LiHe⁴⁺ at a bond length of 0.3: a lower bound from the local energy, built term by term

An electron moves around two fixed nuclei on the z axis: A, of charge 3, at z = −0.15, and B, of charge 2, at z = 0.15. Its distances are a from A and b from B. E is the ground-state energy. In atomic units, without the constant Coulomb energy between A and B,
  H = −∇²/2 + V, with V = −3/a − 2/b.
A large variational calculation gives E ≈ −9.99520 (computed), and the continuum starts at 0. The task is to prove a lower bound without a basis set.

Use the prolate spheroidal coordinates λ = 10(a + b)/3 and μ = 10(a − b)/3, and let p = λ² − μ², so that λ ≥ 1, −1 ≤ μ ≤ 1 and V = 20μ/(3p) − 100λ/(3p). The lowest state is unique and has no nodes, so it is a function of λ and μ. With Δ = ∇²,
  |∇λ|² = 400(λ² − 1)/(9p), |∇μ|² = 400(1 − μ²)/(9p), ∇λ·∇μ = 0, Δλ = 800λ/(9p), Δμ = −800μ/(9p).

The local energy of φ = exp(−S) is
  W = Hφ/φ = V + ΔS/2 − |∇S|²/2.
For any state ψ of this form, integration by parts gives ⟨ψ|H − W|ψ⟩ = ∫|∇ψ − ψ∇φ/φ|²/2 ≥ 0, so E ≥ inf W (Barta's inequality). Here S must be finite inside the region. It may have cusps, but no kink across a surface, which would add a delta function to W. W is concave in the coefficients of S, so optimizing them is a convex problem with one constraint for each configuration, and only a few constraints are active. Adding a multiple of f to S changes W at the rate Δf/2 − ∇S·∇f. It can raise the best bound by at most its coefficient times the sum of these rates, weighted by the active constraints' Lagrange multipliers. Limits are for ε → 0⁺. Where W diverges, the constraint is that its leading coefficient is not negative, and the rates are those of that coefficient. The rates use the printed coefficients. Multipliers and optimized values are only computed. The multipliers add up to 1, apart from those where W diverges, and negligible ones are left out. “Proved” means that W ≥ the bound, with its denominators cleared, was verified rigorously for all configurations by Bernstein subdivision. Proved bounds are rounded down, and the gaps and their percentages come from the bounds and E as printed.

Start with S = αλ + βμ, for which
  W = −200α²(λ² − 1)/(9p) − 200β²(1 − μ²)/(9p) + 100(4α − 3)λ/(9p) + 20(3 − 20β)μ/(9p).
With β = 0.15 and α = 0.75, E ≥ −12.5 is proved, which leaves a gap of 2.5 to the computed E.
At the optimum, the active constraints are:
  (1) λ = 6, μ = 1 (on the axis, 0.75 from B): W = −200α²/9 + 160α/21 − 80β/63 − 116/21, multiplier 1
  (2) λ = 1, μ = ε − 1 (at A): εW → 200α/9 + 200β/9 − 20, multiplier 0.61
  (3) λ = 1 + ε, μ = 1 (at B): εW → 200α/9 − 200β/9 − 40/3, multiplier 0.55
Constraint (1) lies on μ = 1, where
  W = −200α²/9 + 20(3 − 20β)/(9(λ² − 1)) + 100(4α − 3)λ/(9(λ² − 1)).

Each new term comes from a scan of simple ones, with constants sized from the variational wave function. Every candidate in turn is added, with all the coefficients roughly optimized, and one is picked by how much of the gap it closes, with a penalty for a long Δf. The other candidates shown are sampled afterwards, favouring those that gain, but leaving out any that beat it or nearly tie. Pairs of the candidates shown are tried too, though some may be skipped. A pair is kept only if it looks clearly better than those tried that include the term picked and have no tiny coefficient. The search also tries dropping a term that it added earlier, or changing any constant in it. These tries are reported only when they are adopted.

Round 1. About 40 candidates are tried for a term γf, including these:
  f = ln(4 + μ), Δf = (400(μ² − 1)/(4 + μ)² − 800μ/(4 + μ))/(9p).
  f = μ², Δf = 800(1 − 3μ²)/(9p).
  f = μ²/λ, Δf = 800(1/λ − μ²/λ³ − 3μ²/λ)/(9p).
  f = 1/λ, Δf = −800/(9λ³p).
  f = μ/λ, Δf = −800(μ/λ³ + μ/λ)/(9p).
  f = ln(4 − μ), Δf = (800μ/(4 − μ) − 400(1 − μ²)/(4 − μ)²)/(9p).
  f = μ⁴/λ², Δf = 800(2μ²/λ² − μ⁴/λ⁴ − 3μ⁴/λ²)/(3p).
With all the coefficients optimized again:
  f | rates at (1), (2), (3) | weighted sum | best γ | bound
  ln(4 + μ) | −0.25, 7.4, −4.4 | 1.8 | 2.4 | −10.51
  μ² | −2.5, −44, −44 | −54 | −0.075 | −10.30
  μ²/λ | 0.50, −67, −67 | −77 | −0.14 | −11.17
  1/λ | 0.92, −22, −22 | −25 | no gain (meaning under about 1% of what is left to gain)
  μ/λ | 0.71, 44, −44 | 3.4 | no gain
  ln(4 − μ) | 0.42, −4.4, 7.4 | 1.8 | 2.5 | −10.36
  μ⁴/λ² | 0.20, −130, −130 | −150 | −0.12 | −11.68
Keep μ², so that S = αλ + βμ + γμ².
With γ = −0.075, β = 0.16 and α = 0.64, E ≥ −10.3 is proved, which leaves a gap of 0.30.
At the optimum, the active constraints are:
  (1) λ = 2.05, μ = −0.45 (0.24 from A): multiplier 0.82
  (2) λ = 2.05, μ = 1 (on the axis, 0.16 from B): multiplier 0.18

Round 2. About 35 candidates are tried for a term δf, including these:
  f = ln(λ), Δf = 400(1/λ² + 1)/(9p).
  f = ln(2 + μ), Δf = (400(μ² − 1)/(2 + μ)² − 800μ/(2 + μ))/(9p).
  f = μ²/λ.
  f = μ/(1 + λ), Δf = (−800μ/(1 + λ) − 800λμ/(1 + λ)² + 800μ(λ² − 1)/(1 + λ)³)/(9p).
  f = ln(1 + λ), Δf = 400/(9(λ² − μ²)).
  f = λ/(3 + λ), Δf = 800(1 + 3λ)/(3(3 + λ)³(λ² − μ²)).
With all the coefficients optimized again:
  f | rates at (1), (2) | weighted sum | best δ | bound
  ln(λ) | −4.2, −5.3 | −4.4 | −0.044 | −10.11
  ln(2 + μ) | 0.081, −4.6 | −0.76 | −0.071 | −10.25
  μ²/λ | 3.8, −8.4 | 1.6 | 0.014 | −10.28
  μ/(1 + λ) | 0.41, −3.0 | −0.20 | no gain
  ln(1 + λ) | −1.9, −2.4 | −2.0 | −0.12 | −10.06
  λ/(3 + λ) | −0.83, −1.0 | −0.86 | −0.27 | −10.07
Keep ln(1 + λ), so that S = αλ + βμ + γμ² + δ ln(1 + λ).
With δ = −0.117, γ = −0.073, β = 0.16 and α = 0.673, E ≥ −10.067 is proved, which leaves a gap of 0.072.
At the optimum, the active constraints are:
  (1) λ = 1.79, μ = −0.45 (0.20 from A): multiplier 0.69
  (2) λ = 1/ε + 1, μ = 0 (far away, in the midplane): W → −200α²/9, multiplier 0.17
  (3) λ = 1.8, μ = 1 (on the axis, 0.12 from B): multiplier 0.14
Constraint (2) lies on λ = 1/ε + 1, where
  W → −200α²/9.

Round 3. About 30 candidates are tried for a term ηf, including these:
  f = μ⁵, Δf = 4000(2μ³ − 3μ⁵)/(9p).
  f = λ/(1 + λ), Δf = 800/(9(1 + λ)²(λ² − μ²)).
  f = μ²/(1 + λ), Δf = (800(1 − 3μ²)/(1 + λ) − 800λμ²/(1 + λ)² + 800μ²(λ² − 1)/(1 + λ)³)/(9p).
  f = ln(2 + μ).
  f = ln(λ).
  f = μ²/(10 + λ), Δf = (800(1 − 3μ²)/(10 + λ) − 800λμ²/(10 + λ)² + 800μ²(λ² − 1)/(10 + λ)³)/(9p).
With all the coefficients optimized again:
  f | rates at (1), (2), (3) | weighted sum | best η | bound
  μ⁵ | −9.9, 0, −99 | −21 | −0.0024 | −10.031
  λ/(1 + λ) | −0.74, 0, −1.0 | −0.65 | −0.0058 | −10.061
  μ²/(1 + λ) | 3.1, 0, −13 | 0.32 | no gain
  ln(2 + μ) | 0.12, 0, −6.6 | −0.84 | −0.070 | −10.014
  ln(λ) | −1.8, 0, −2.6 | −1.6 | −0.0020 | −10.062
  μ²/(10 + λ) | 0.692, 0, −3.39 | 0.0029 | no gain
Keep ln(2 + μ), so that S = αλ + βμ + γμ² + δ ln(1 + λ) + η ln(2 + μ).
With η = −0.07, δ = −0.12, γ = −0.0813, β = 0.19667 and α = 0.6713, E ≥ −10.0145 is proved, which leaves a gap of 0.019.
At the optimum, the active constraints are:
  (1) λ = 1.79, μ = −0.23 (0.23 from A): multiplier 0.63
  (2) λ = 1/ε + 1, μ = 0 (far away, in the midplane): W → −200α²/9, multiplier 0.17
  (3) λ = 1.8, μ = 1 (on the axis, 0.12 from B): multiplier 0.11
  (4) λ = 1.8, μ = −1 (on the axis, 0.12 from A): multiplier 0.09
Constraint (4) lies on μ = −1, where
  W = 400δλ/(9(1 + λ)(λ² − 1)) − 200δ/(9(1 + λ)²) + 20(20β − 40γ + 20η − 3)/(9(λ² − 1)) + 100(4α − 3)λ/(9(λ² − 1)) − 200(α + δ/(1 + λ))²/9.

Round 4. About 30 candidates are tried for a term ζf, including these:
  f = λ², Δf = 800(3λ² − 1)/(9p). It makes ε²W → −800ζ²/9 at λ = 1/ε + 1, μ = 0, so ζ = 0.
  f = λμ, Δf = 0.
  f = ln(1.3 + μ), Δf = (400(μ² − 1)/(1.3 + μ)² − 800μ/(1.3 + μ))/(9p).
  f = μ⁵.
  f = ln(λ).
With all the coefficients optimized again:
  f | rates at (1), (2), (3), (4) | weighted sum | best ζ | bound
  λμ | −0.16, 0, −28, 28 | −0.66 | no gain
  ln(1.3 + μ) | −5.2, 0, −8.6, 66 | 1.7 | 0.0091 | −10.0030
  μ⁵ | −1.6, 0, −99, 99 | −3.0 | −0.00012 | −10.0138
  ln(λ) | −1.7, 0, −2.5, −2.5 | −1.6 | −0.0021 | −10.0110
Keep ln(1.3 + μ), so that S = αλ + βμ + γμ² + δ ln(1 + λ) + η ln(2 + μ) + ζ ln(1.3 + μ).
With ζ = 0.009, η = −0.12, δ = −0.1206, γ = −0.08432, β = 0.21443 and α = 0.6709, E ≥ −10.0033 is proved, which leaves a gap of 0.0081.

In all, S = 0.6709λ + 0.21443μ − 0.08432μ² − 0.1206 ln(1 + λ) − 0.12 ln(2 + μ) + 0.009 ln(1.3 + μ)
gives E ≥ −10.0033. The gap is 0.32% of the first one, and 0.081% of the binding energy. Optimized, all the terms give −10.0030, and leaving out one that was added earlier would give:
  without μ²: −10.36
  without ln(1 + λ): −10.24
  without ln(2 + μ): −10.035